A two-dimensional exciton on an ionized donor: a lower bound from the local energy, built term by term

Particles 1 and 2 move in the xy plane with masses 1 and 10 and charges −1 and 1, around a fixed particle 3 of charge 1. The distances of 1 and 2 from 3 are a and b, and from each other u. Throughout, ∇² stands for Σ∇ᵢ²/mᵢ and ∇f·∇g for Σ∇ᵢf·∇ᵢg/mᵢ, summed over the moving particles. E is the ground-state energy. In units with ħ = 1, in which the Coulomb energy of unit charges at unit distance is 1,
  H = −∇²/2 + V, with V = −1/a + 1/b − 1/u.
A large variational calculation gives E ≈ −2.40292 (computed), and the continuum starts at −2. The task is to prove a lower bound without a basis set.

The configurations are |a − b| ≤ u ≤ a + b. The cosines of the triangle's angles at 1, 2 and 3 are c₁ = (a² + u² − b²)/(2au), c₂ = (b² + u² − a²)/(2bu) and c = (a² + b² − u²)/(2ab). The lowest state is unique and has no nodes, so it is a function of a, b and u. With Δ = ∇²,
  |∇a|² = 1, |∇b|² = 1/10, |∇u|² = 11/10, ∇a·∇b = 0, ∇a·∇u = c₁, ∇b·∇u = c₂/10, Δa = 1/a, Δb = 1/(10b), Δu = 11/(10u).

The local energy of φ = exp(−S) is
  W = Hφ/φ = V + ΔS/2 − |∇S|²/2.
For any state ψ of this form, integration by parts gives ⟨ψ|H − W|ψ⟩ = ∫|∇ψ − ψ∇φ/φ|²/2 ≥ 0, so E ≥ inf W (Barta's inequality). Here S must be finite inside the region. It may have cusps, but no kink across a surface, which would add a delta function to W. W is concave in the coefficients of S, so optimizing them is a convex problem with one constraint for each configuration, and only a few constraints are active. Adding a multiple of f to S changes W at the rate Δf/2 − ∇S·∇f. It can raise the best bound by at most its coefficient times the sum of these rates, weighted by the active constraints' Lagrange multipliers. Limits are for ε → 0⁺. Where W diverges, the constraint is that its leading coefficient is not negative, and the rates are those of that coefficient. The rates use the printed coefficients. Multipliers and optimized values are only computed. The multipliers add up to 1, apart from those where W diverges, and negligible ones are left out. “Proved” means that W ≥ the bound, with its denominators cleared, was verified rigorously for all configurations by Bernstein subdivision. Proved bounds are rounded down, and the gaps and their percentages come from the bounds and E as printed.

Start with S = αa + βb + γu, for which
  W = (α − 2)/(2a) + (β + 20)/(20b) + (11γ − 20)/(20u) − α²/2 − β²/20 − 11γ²/20 − αγc₁ − βγc₂/10.
With γ = 1.82, β = 0 and α = 2, E ≥ −7.5 is proved, which leaves a gap of 5.1 to the computed E.
At the optimum, the active constraints are:
  (1) a = 0.5, b = 1/ε, u = 1/ε + 0.5 (particle 2 far away, in line on opposite sides of 3): W → −α²/2 − αγ − β²/20 − βγ/10 − 11γ²/20 + α − 2, multiplier 0.5
  (2) a = 1/ε + 0.5, b = 1/ε, u = 0.5 (both far away, in line on the same side of 3): W → −0.5α² − αγ − 0.05β² + 0.1βγ − 0.55γ² + 1.1γ − 2, multiplier 0.5
  (3) a = ε, b = 0.5 + ε, u = 0.5 (particle 1 at 3, in line on the same side of 3): εW → α/2 − 1, multiplier 6.6
  (4) a = 0.5 + ε, b = 0.5, u = ε (particles 1 and 2 together): εW → 0.55γ − 1, multiplier 6.3
Constraint (1) lies on a = ℓ, b = 1/ε, u = 1/ε + ℓ for some ℓ, where
  W → (α − 2)/(2ℓ) − (α + γ)²/2 − (β + γ)²/20.

Each new term comes from a scan of simple ones, with constants sized from the variational wave function. Every candidate in turn is added, with all the coefficients roughly optimized, and one is picked by how much of the gap it closes, with a penalty for a long Δf. The other candidates shown are sampled afterwards, favouring those that gain, but leaving out any that beat it or nearly tie. Pairs of the candidates shown are tried too, though some may be skipped. A pair is kept only if it looks clearly better than those tried that include the term picked and have no tiny coefficient. The search also tries dropping a term that it added earlier, or changing any constant in it. These tries are reported only when they are adopted.

Round 1. About 160 candidates are tried for a term δf, including these:
  f = bu/(5 + b + u)², Δf = 11b/(10u(5 + b + u)²) + u/(10b(5 + b + u)²) + c₂/(5(5 + b + u)²) − b(33 + 2c₂)/(5(5 + b + u)³) − u(3 + 2c₂)/(5(5 + b + u)³) + 6bu(6 + c₂)/(5(5 + b + u)⁴).
  f = bu/(a + b + u), Δf = −(a⁴ − 2a²b² + 2a²bu − 2a²u² − 11ab³ − au³ − 10b⁴ + 20b³u)/(10abu(a + b + u)²).
  f = (a − b)²/(0.5 + a + b), Δf = 2(a − b)/(a(0.5 + a + b)) − (a − b)/(5b(0.5 + a + b)) + 11/(5(0.5 + a + b)) − (a − b)²/(a(0.5 + a + b)²) − (a − b)²/(10b(0.5 + a + b)²) − 18(a − b)/(5(0.5 + a + b)²) + 11(a − b)²/(5(0.5 + a + b)³).
  f = au/(a + u), Δf = (11a⁴ + 9a³u − 20ab²u + 10au³ + 10u⁴)/(10au(a + u)³).
  f = a²/(b + u), Δf = 4/(b + u) − a²/(10b(b + u)²) − 11a²/(10u(b + u)²) − 4ac₁/(b + u)² + 2a²(6 + c₂)/(5(b + u)³).
Two more from the sample are left out, because their weighted sums of rates are unreliable.
With all the coefficients optimized again:
  f | rates at (1), (2), (3), (4) | weighted sum | best δ | bound
  bu/(5 + b + u)² | 0, 0, 0, 0.0091 | 0.057 | no gain (meaning under about 1% of what is left to gain)
  bu/(a + b + u) | −0.341, −1.45, −0.125, 0.275 | 0.012 | no gain
  (a − b)²/(0.5 + a + b) | 8.28, 0, −0.625, 0 | 0.015 | no gain
  au/(a + u) | −2.8, −2.9, 0.5, 0.55 | 3.9 | 0.39 | −6.0
  a²/(b + u) | 0, −4.9, 0, −0.55 | −5.9 | −0.19 | −6.7
Keep au/(a + u), so that S = αa + βb + γu + δau/(a + u).
With δ = 0.4, γ = 1.45, β = 0.2 and α = 1.6, E ≥ −6.1 is proved, which leaves a gap of 3.7.
At the optimum, the active constraints are:
  (1) a = 1/ε, b = 1/ε², u = 1/ε² + 1/ε (both far away, in line on opposite sides of 3): W → −α²/2 − αγ − αδ − β²/20 − βγ/10 − 11γ²/20 − γδ − δ²/2, multiplier 0.71
  (2) a = 1/ε² + 1/ε, b = 1/ε², u = 1/ε (both far away, in line on the same side of 3): W → −0.5α² − αγ − αδ − 0.05β² + 0.1βγ + 0.1βδ − 0.55γ² − 1.1γδ − 0.55δ², multiplier 0.29
  (3) a = ε, b = 1/ε + ε, u = 1/ε (particle 1 at 3, particle 2 far away, in line on the same side of 3): εW → α/2 + δ/2 − 1, multiplier 5.2
  (4) a = ε, b = 1.25ε, u = 0.25ε (both at 3, in line on the same side of 3): εW → 0.5α + 0.04β + 2.2γ + 0.5768δ − 4.2, multiplier 1.5
  (5) a = ε, b = 1.33ε, u = 0.33ε (both at 3, in line on the same side of 3): the coefficient of 1/ε in W, multiplier 0.21

Round 2. About 160 candidates are tried for a term ηf, including these:
  f = (a − b)/(0.5 + a + b), Δf = 1/(a(0.5 + a + b)) − 1/(10b(0.5 + a + b)) − (a − b)/(a(0.5 + a + b)²) − (a − b)/(10b(0.5 + a + b)²) − 9/(5(0.5 + a + b)²) + 11(a − b)/(5(0.5 + a + b)³).
  f = 1/(0.5 + a + b + u), Δf = −1/(a(0.5 + a + b + u)²) − 1/(10b(0.5 + a + b + u)²) − 11/(10u(0.5 + a + b + u)²) + 2(11 + 10c₁ + c₂)/(5(0.5 + a + b + u)³).
  f = a²/(0.2 + a), Δf = 4/(0.2 + a) − 5a/(0.2 + a)² + 2a²/(0.2 + a)³.
  f = ln(0.5 + a + u), Δf = 1/(a(0.5 + a + u)) + 11/(10u(0.5 + a + u)) − (21 + 20c₁)/(10(0.5 + a + u)²).
  f = a(b − u)/(5 + b + u).
With all the coefficients optimized again:
  f | rates at (1), (2), (3), (4), (5) | weighted sum | best η | bound
  (a − b)/(0.5 + a + b) | 0, 0, 0, 0.92, 0.92 | 1.6 | 0.65 | −5.4
  1/(0.5 + a + b + u) | 0, 0, 0, −11, −8.8 | −18 | −0.50 | −4.4
  a²/(0.2 + a) | −3.5, −3.5, 0, 0, 0 | −3.5 | no gain
  ln(0.5 + a + u) | 0, 0, 0, 5.4, 4.3 | 9.0 | 0.53 | −4.8
  a(b − u)/(5 + b + u) | 0, 3.8, 0, 0, 0 | 1.1 | no gain
Keep 1/(0.5 + a + b + u), so that S = αa + βb + γu + δau/(a + u) + η/(0.5 + a + b + u).
With η = −0.5, δ = 1.38, γ = 0.67, β = 0.8 and α = 0.9, E ≥ −4.5 is proved, which leaves a gap of 2.1.
At the optimum, the active constraints are:
  (1) a = 0.086, b = 0.365, u = 0.451 (in line on opposite sides of 3): multiplier 0.36
  (2) a = 0.521, b = 0.433, u = 0.088 (in line on the same side of 3): multiplier 0.33
  (3) a = 1/ε, b = 1/ε², u = 1/ε² + 1/ε (both far away, in line on opposite sides of 3): W → −α²/2 − αγ − αδ − β²/20 − βγ/10 − 11γ²/20 − γδ − δ²/2, multiplier 0.22
  (4) a = 0.13, b = 0.25, u = 0.12 (in line on the same side of 3): multiplier 0.09

Round 3. About 160 candidates are tried for a term ζf, including these:
  f = a²/(0.5 + b + u)², Δf = 4/(0.5 + b + u)² − a²/(5b(0.5 + b + u)³) − 11a²/(5u(0.5 + b + u)³) − 8ac₁/(0.5 + b + u)³ + 6a²(6 + c₂)/(5(0.5 + b + u)⁴).
  f = (u − a)³/(0.3 + b)², Δf = −3(u − a)²/(a(0.3 + b)²) + 33(u − a)²/(10u(0.3 + b)²) + 3(21 − 20c₁)(u − a)/(5(0.3 + b)²) − (u − a)³/(5b(0.3 + b)³) − 6c₂(u − a)²/(5(0.3 + b)³) + 3(u − a)³/(5(0.3 + b)⁴).
  f = ln(1 − a + b + u), Δf = −1/(a(1 − a + b + u)) + 1/(10b(1 − a + b + u)) + 11/(10u(1 − a + b + u)) − (11 − 10c₁ + c₂)/(5(1 − a + b + u)²).
  f = ln(1 + (u − a)²), Δf = −2(u − a)/(a(1 + (u − a)²)) + 11(u − a)/(5u(1 + (u − a)²)) + (21 − 20c₁)/(5(1 + (u − a)²)) + 2(20c₁ − 21)(u − a)²/(5(1 + (u − a)²)²).
  f = (u − a)/(1 + a + u), Δf = −1/(a(1 + a + u)) + 11/(10u(1 + a + u)) − (u − a)/(a(1 + a + u)²) − 11(u − a)/(10u(1 + a + u)²) − 1/(5(1 + a + u)²) + (21 + 20c₁)(u − a)/(5(1 + a + u)³).
  f = (b − u)²/(0.5 + b + u)³.
  f = (u − a)²/(0.3 + b), Δf = −2(u − a)/(a(0.3 + b)) + 11(u − a)/(5u(0.3 + b)) + (21 − 20c₁)/(5(0.3 + b)) − (u − a)²/(10b(0.3 + b)²) − 2c₂(u − a)/(5(0.3 + b)²) + (u − a)²/(5(0.3 + b)³).
With all the coefficients optimized again:
  f | rates at (1), (2), (3), (4) | weighted sum | best ζ | bound
  a²/(0.5 + b + u)² | 0.72, −4.0, 0, 3.3 | −0.76 | −0.28 | −4.23
  (u − a)³/(0.3 + b)² | −4.3, 5.5, −0.15, −0.41 | 0.20 | no gain
  ln(1 − a + b + u) | −2.9, 5.4, 0, −0.85 | 0.66 | 1.1 | −3.93
  ln(1 + (u − a)²) | −3.0, −3.7, 0, 4.1 | −1.9 | −0.28 | −3.98
  (u − a)/(1 + a + u) | −2.85, 2.95, 0, 0.630 | 0.0042 | no gain
  (b − u)²/(0.5 + b + u)³ | 0.15, 0.87, 0, 0.98 | 0.43 | 0.12 | −4.39
  (u − a)²/(0.3 + b) | −5.2, −6.2, −0.15, 7.4 | −3.3 | −0.49 | −3.15
Keep (u − a)²/(0.3 + b), so that S = αa + βb + γu + δau/(a + u) + η/(0.5 + a + b + u) + ζ(u − a)²/(0.3 + b).
With ζ = −0.5, η = −0.4, δ = −0.15, γ = 1.17, β = 0.4 and α = 1.38, E ≥ −3.18 is proved, which leaves a gap of 0.78.
At the optimum, the active constraints are:
  (1) a = 0.132, b = 0.359, u = 0.371 (85° apart as seen from 3): multiplier 0.5
  (2) a = 1.03/ε, b = 0.038/ε, u = 1.008/ε (both far away, 54° apart as seen from 3): multiplier 0.31
  (3) a = 0.387, b = 0.377, u = 0.112 (17° apart as seen from 3): multiplier 0.19
  (4) a = 0.56, b = 0.56 + ε, u = ε (particles 1 and 2 together): εW → 0.55γ + 0.55δ − 154ζ/215 − 1375η/6561 − 1, multiplier 0.73

Round 4. The term au/(a + u) now adds little, as the others alone can reach −3.17.
Drop it, so that S = αa + βb + γu + η/(0.5 + a + b + u) + ζ(u − a)²/(0.3 + b).
With ζ = −0.44, η = −0.4, γ = 1.13, β = 0.5 and α = 1.35, E ≥ −3.18 is proved, which leaves a gap of 0.78.
At the optimum, the active constraints are:
  (1) a = 0.116, b = 0.364, u = 0.384 (91° apart as seen from 3): multiplier 0.41
  (2) a = 0.388, b = 0.376, u = 0.106 (16° apart as seen from 3): multiplier 0.3
  (3) a = 1.03/ε, b = 0.039/ε, u = 1.009/ε (both far away, 57° apart as seen from 3): multiplier 0.29

Round 5. About 160 candidates are tried for a term δf, including these:
  f = b²/(a + u), Δf = 2/(5(a + u)) − b²/(a(a + u)²) − 11b²/(10u(a + u)²) − 2bc₂/(5(a + u)²) + b²(21 + 20c₁)/(5(a + u)³).
  f = (b − u)²/(0.5 + a)², Δf = (b − u)/(5b(0.5 + a)²) − 11(b − u)/(5u(0.5 + a)²) + 2(6 − c₂)/(5(0.5 + a)²) − 2(b − u)²/(a(0.5 + a)³) + 8c₁(b − u)/(0.5 + a)³ + 6(b − u)²/(0.5 + a)⁴.
  f = (b − u)²/(0.2 + a)², Δf = (b − u)/(5b(0.2 + a)²) − 11(b − u)/(5u(0.2 + a)²) + 2(6 − c₂)/(5(0.2 + a)²) − 2(b − u)²/(a(0.2 + a)³) + 8c₁(b − u)/(0.2 + a)³ + 6(b − u)²/(0.2 + a)⁴.
  f = b²/(0.3 + b), Δf = 2/(5(0.3 + b)) − b/(2(0.3 + b)²) + b²/(5(0.3 + b)³).
  f = u²/(5 + a + b), Δf = 22/(5(5 + a + b)) − u²/(a(5 + a + b)²) − u²/(10b(5 + a + b)²) − 2u(10c₁ + c₂)/(5(5 + a + b)²) + 11u²/(5(5 + a + b)³).
  f = 1/(5 + b + u), Δf = −1/(10b(5 + b + u)²) − 11/(10u(5 + b + u)²) + 2(6 + c₂)/(5(5 + b + u)³).
  f = ln(1 + a² + u²), Δf = 2(21 + a² + 10b²)/(5(1 + a² + u²)²).
With all the coefficients optimized again:
  f | rates at (1), (2), (3) | weighted sum | best δ | bound
  b²/(a + u) | 1.9, 1.8, 0.0027 | 1.3 | 0.083 | −3.11
  (b − u)²/(0.5 + a)² | 2.5, 0.29, 0 | 1.1 | 0.079 | −3.12
  (b − u)²/(0.2 + a)² | 9.2, 2.2, 0 | 4.4 | 0.015 | −3.13
  b²/(0.3 + b) | 0.0024, 0.069, 0.021 | 0.028 | 13 | −3.02
  u²/(5 + a + b) | 0.13, 0.30, −2.7 | −0.64 | −0.022 | −3.16
  1/(5 + b + u) | 0.019, −0.094, 0 | −0.020 | −8.6 | −3.04
  ln(1 + a² + u²) | 1.7, 1.9, 0 | 1.3 | 0.42 | −2.95
Keep ln(1 + a² + u²), so that S = αa + βb + γu + η/(0.5 + a + b + u) + ζ(u − a)²/(0.3 + b) + δ ln(1 + a² + u²).
With δ = 0.4, ζ = −0.55, η = −0.5, γ = 0.92, β = 0.1 and α = 1.12, E ≥ −2.97 is proved, which leaves a gap of 0.57.
At the optimum, the active constraints are:
  (1) a = 0.43, b = 0.81, u = 1.04 (110° apart as seen from 3): multiplier 0.39
  (2) a = 0.105, b = 0.361, u = 0.37 (87° apart as seen from 3): multiplier 0.29
  (3) a = 0.404, b = 0.401, u = 0.087 (12° apart as seen from 3): multiplier 0.18
  (4) a = 1.06, b = 0.82, u = 0.5 (27° apart as seen from 3): multiplier 0.13
  (5) a = 1/ε, b = 1/ε² + 1/ε, u = 1/ε² (both far away, in line on the same side of 3): W → −0.5α² + αγ + 4αζ − 0.05β² − 0.1βγ − 0.1βζ − 0.55γ² − 4.1γζ − 8.05ζ², multiplier 0.01
  (6) a = 0.7, b = 0.7 + ε, u = ε (particles 1 and 2 together): εW → 0.55γ − 0.77ζ − 55η/361 − 1, multiplier 0.073

Round 6. About 160 candidates are tried for a term κf, including these:
  f = b²/(0.3 + b).
  f = b/(3 + a + u), Δf = 1/(10b(3 + a + u)) − b/(a(3 + a + u)²) − 11b/(10u(3 + a + u)²) − c₂/(5(3 + a + u)²) + b(21 + 20c₁)/(5(3 + a + u)³).
  f = u(a − b)/(5 + a + b).
  f = ln(2 + b²), Δf = 4/(5(2 + b²)²).
  f = b²/(3 + b), Δf = 2/(5(3 + b)) − b/(2(3 + b)²) + b²/(5(3 + b)³).
  f = (a − b)/(0.5 + a + b).
  f = ln(1 + b²), Δf = 2/(5(1 + b²)²).
With all the coefficients optimized again:
  f | rates at (1), (2), (3), (4), (5), (6) | weighted sum | best κ | bound
  b²/(0.3 + b) | −0.031, 0.026, 0.079, 0.074, −0.047, 0 | 0.019 | 12 | −2.83
  b/(3 + a + u) | 0.14, −0.063, −0.094, 0.17, 0, −0.028 | 0.039 | 2.0 | −2.89
  u(a − b)/(5 + a + b) | −0.045, 0.21, 0.020, −0.082, −7.2, 0 | −0.036 | no gain
  ln(2 + b²) | −0.0055, 0.039, 0.063, 0.063, 0, 0 | 0.029 | 3.8 | −2.89
  b²/(3 + b) | 0.00099, 0.023, 0.037, 0.044, −0.047, 0 | 0.019 | 2.9 | −2.92
  (a − b)/(0.5 + a + b) | −1.3, 2.2, −0.70, −0.79, 0, 0 | −0.098 | no gain
  ln(1 + b²) | −0.027, 0.064, 0.11, 0.083, 0, 0 | 0.039 | 3.0 | −2.89
Keep b²/(0.3 + b), so that S = αa + βb + γu + η/(0.5 + a + b + u) + ζ(u − a)²/(0.3 + b) + δ ln(1 + a² + u²) + κb²/(0.3 + b).
With κ = 12, δ = 0.3, ζ = −0.53, η = −0.5, γ = 0.95, β = −10.5 and α = 1.14, E ≥ −2.86 is proved, which leaves a gap of 0.46.

In all, S = 1.14a − 10.5b + 0.95u − 0.5/(0.5 + a + b + u) − 0.53(u − a)²/(0.3 + b) + 0.3 ln(1 + a² + u²) + 12b²/(0.3 + b)
gives E ≥ −2.86. The gap is 9.0% of the first one, and 110% of the binding energy. Optimized, all the terms give −2.83, and leaving out one that was added earlier would give:
  without 1/(0.5 + a + b + u): −7.5
  without (u − a)²/(0.3 + b): −7.5
  without ln(1 + a² + u²): −3.03